Two qubits with Heisenberg exchange, and two modes with longitudinal and transverse coupling

With Pauli matrices X, Y, Z and untruncated oscillators a and b, in units of a's quantum,
H = 0.5(Z₁ + Z₂) + X₁X₂ + Y₁Y₂ + Z₁Z₂ + a†a + 1.5b†b + 0.5(Z₁ − Z₂)(a + a†) + 0.4(X₁ + X₂)(b + b†).
Bound the ground energy E from below, by sums of squares and by constraints on the ground state's moments.

Bounds are rounded outwards (lower ones down, upper ones up). Gaps and percentages come from the printed numbers, unless stated otherwise.

H is real and commutes with Z₁Z₂(−1)^(b†b) and the relabelling (2 → 1, 1 → 2, a → −a). A Ritz state with up to 10 quanta gives E ≤ −3.24935487, which is S ≈ 0.249 below the uncoupled level at −3.000. Dropping the squares A†A with A = 0.5(Z₁ − Z₂) + a and 1.5A†A with A = (4/15)(X₁ + X₂) + b leaves −107/150 + 0.5(Z₁ + Z₂) + (59/75)X₁X₂ + Y₁Y₂ + 1.5Z₁Z₂, so E ≥ −4.0000, a gap of 3.0 S.

Any other squares A†A may be dropped too, if what remains acts on the qubits alone. Letting A combine a, a†, b, b† and qubit operators of the same symmetry gives −3.3035, closing 93% of that gap. Further terms in A, the best pair first, with the runners-up in brackets:
X₁X₂a and X₁X₂a†: −3.2724, 97% closed (in their place, the pair with Y₁Y₂a would reach about −3.2725 and that with Y₁Y₂b −3.2843).
Y₁Y₂b and Y₁Y₂b†: −3.2563, 99% closed (in their place, the pair with X₁X₂b would reach about −3.2565 and that with Z₁Z₂b −3.2723).

Pruned and rounded, such a certificate is H = R + Σ Qᵢⱼvᵢ†vⱼ, with Q positive semidefinite and given by its lower triangle:
v = (Z₁ − Z₂, i(X₁Y₂ − Y₁X₂), a, a†, X₁X₂a, X₁X₂a†),
Q = [0.247; −0.235, 0.247; 0.163, −0.087, 0.452; 0.087, −0.087, 0, 0.048; −0.087, 0.163, 0.047, 0, 0.452; −0.087, 0.087, 0, −0.047, 0, 0.048].
v = (X₁ + X₂, b),
Q = [0.108; 0.4, 1.5].
Expanding reproduces H's terms with oscillators, here up to adjoints and relabelling:
Z₁a: 0.163 + 0.087 + 0.163 + 0.087 = 0.5
X₁b: 0.4
a†a: 0.452 + 0.048 + 0.452 + 0.048 = 1
b†b: 1.5
iX₁Y₂a: 0.087 − 0.087 + 0.087 − 0.087 = 0
X₁X₂a†a: 2·0.047 − 2·0.047 = 0
What remains is R = −1.3 + 0.5(Z₁ + Z₂) − 0.062X₁X₂ + 0.06Y₁Y₂ + 1.988Z₁Z₂, whose lowest eigenvalue gives E ≥ −3.29. This short version closes 95% of the first gap.

Allowing every A that is linear in the oscillators is the same as minimizing ⟨H⟩ over moments of degree 2 with all ⟨A†A⟩ ≥ 0, and gives −3.2546. An eigenstate also has ⟨[H, O]⟩ = 0, which that optimum violates. Of the most violated cases, these four gain most, with shares from unrounded bounds:
[H, Z₁a] = −0.5 + 0.5Z₁Z₂ − Z₁a + 2i(X₁Y₂a − Y₁X₂a) − 0.8i(Y₁ab + Y₁b†a) has the mean 0.028. Imposed alone, it closes 5.3% of what is left.
[H, iX₁Y₂a] = −0.5(X₁X₂ + Y₁Y₂) + 2(Z₁a − Z₂a) + X₁X₂a − Y₁Y₂a − iX₁Y₂a − X₁X₂a² − X₁X₂a†a − Y₁Y₂a² − Y₁Y₂a†a − 0.8(X₁Z₂ab + X₁Z₂b†a) has the mean 0.028. Imposed alone, it closes 1.2% of what is left.
[H, X₁b] = −0.4 − 0.4X₁X₂ − 1.5X₁b + iY₁b + 2i(Y₁Z₂b − Z₁Y₂b) + i(Y₁ab + Y₁a†b) has the mean 2.6e-4. Imposed alone, it closes under 1% of what is left.
[H, iY₁Z₂b] = 0.4(Y₁Y₂ − Z₁Z₂) + 2(X₁b − X₂b) + X₁Z₂b − 1.5iY₁Z₂b + X₁Z₂ab + X₁Z₂a†b + 0.8(Y₁Y₂b² + Y₁Y₂b†b − Z₁Z₂b² − Z₁Z₂b†b) has the mean 2.7e-4. Imposed alone, it closes under 1% of what is left.
A ground state has ⟨O†[H, O]⟩ ≥ 0 as well, since O cannot lower its energy. The cases that limit the fourth moments are
O = a²: ⟨Z₁a†²a − Z₂a†²a + 2a†²a²⟩ ≤ 0.
O = ab: ⟨0.4(X₁a†b†a + X₂a†b†a) + 0.5(Z₁a†b†b − Z₂a†b†b) + 2.5a†b†ab⟩ ≤ 0.
O = b²: ⟨0.8(X₁b†²b + X₂b†²b) + 3b†²b²⟩ ≤ 0.

In the table O runs over the products whose commutator fits the degree, and ⟨Oᵢ†[H, Oⱼ]⟩ is a positive matrix.
constraints | moments | lower bound | gap/S | time
degree 2: squares | 40 | −3.2546 | 0.021 | 20 ms
and [H, O] | 40 | −3.2511 | 0.0070 | 20 ms
and O†[H, O] | 40 | −3.2511 | 0.0070 | 40 ms
degree 4: squares alone | 165 | −3.2546 | 0.021 | 0.2 s
and O†[H, O] for O = a², ab, b² | 165 | −3.24947 | 4.6e-4 | 0.1 s
and [H, O] | 165 | −3.249400 | 1.8e-4 | 0.2 s
and O†[H, O] | 165 | −3.24935490* | 1.2e-7 | 0.4 s
*Proved, but the solver was too inaccurate to tell whether these constraints give more.
Squares of degree 4 alone gain nothing, as their quartic terms cannot cancel. The solver's residuals are bounded with the ground state's ‖aᵏψ‖ ≤ 1 and ‖bᵏψ‖ ≤ (8/15)ᵏ, which follow from taking those powers for O. Maximizing ⟨H⟩ under the last row's constraints gives E ≤ −3.2493547 with no trial state.

With ⟨H⟩ held below the Ritz bound, the sixth row encloses these moments of the equal mixture of ground states:
moment | first row's optimum (uncertified) | proved
⟨Z₁⟩ | −3e-4 | [−0.0003, −0.0002]
⟨X₁X₂⟩ | −0.872 | [−0.8800, −0.8798]
⟨Y₁Y₂⟩ | −0.874 | [−0.8818, −0.8816]
⟨Z₁Z₂⟩ | −0.998 | [−0.9982, −0.9981]
⟨Z₁a⟩ | −0.332 | [−0.3110, −0.3107]
⟨X₁b⟩ | −0.008 | [−0.0075, −0.0074]
⟨a²⟩ | 0.332 | [0.3107, 0.3110]
⟨a†a⟩ | 0.164 | [0.1427, 0.1430]
⟨b†b⟩ | 0.001 | [0.0009, 0.0011]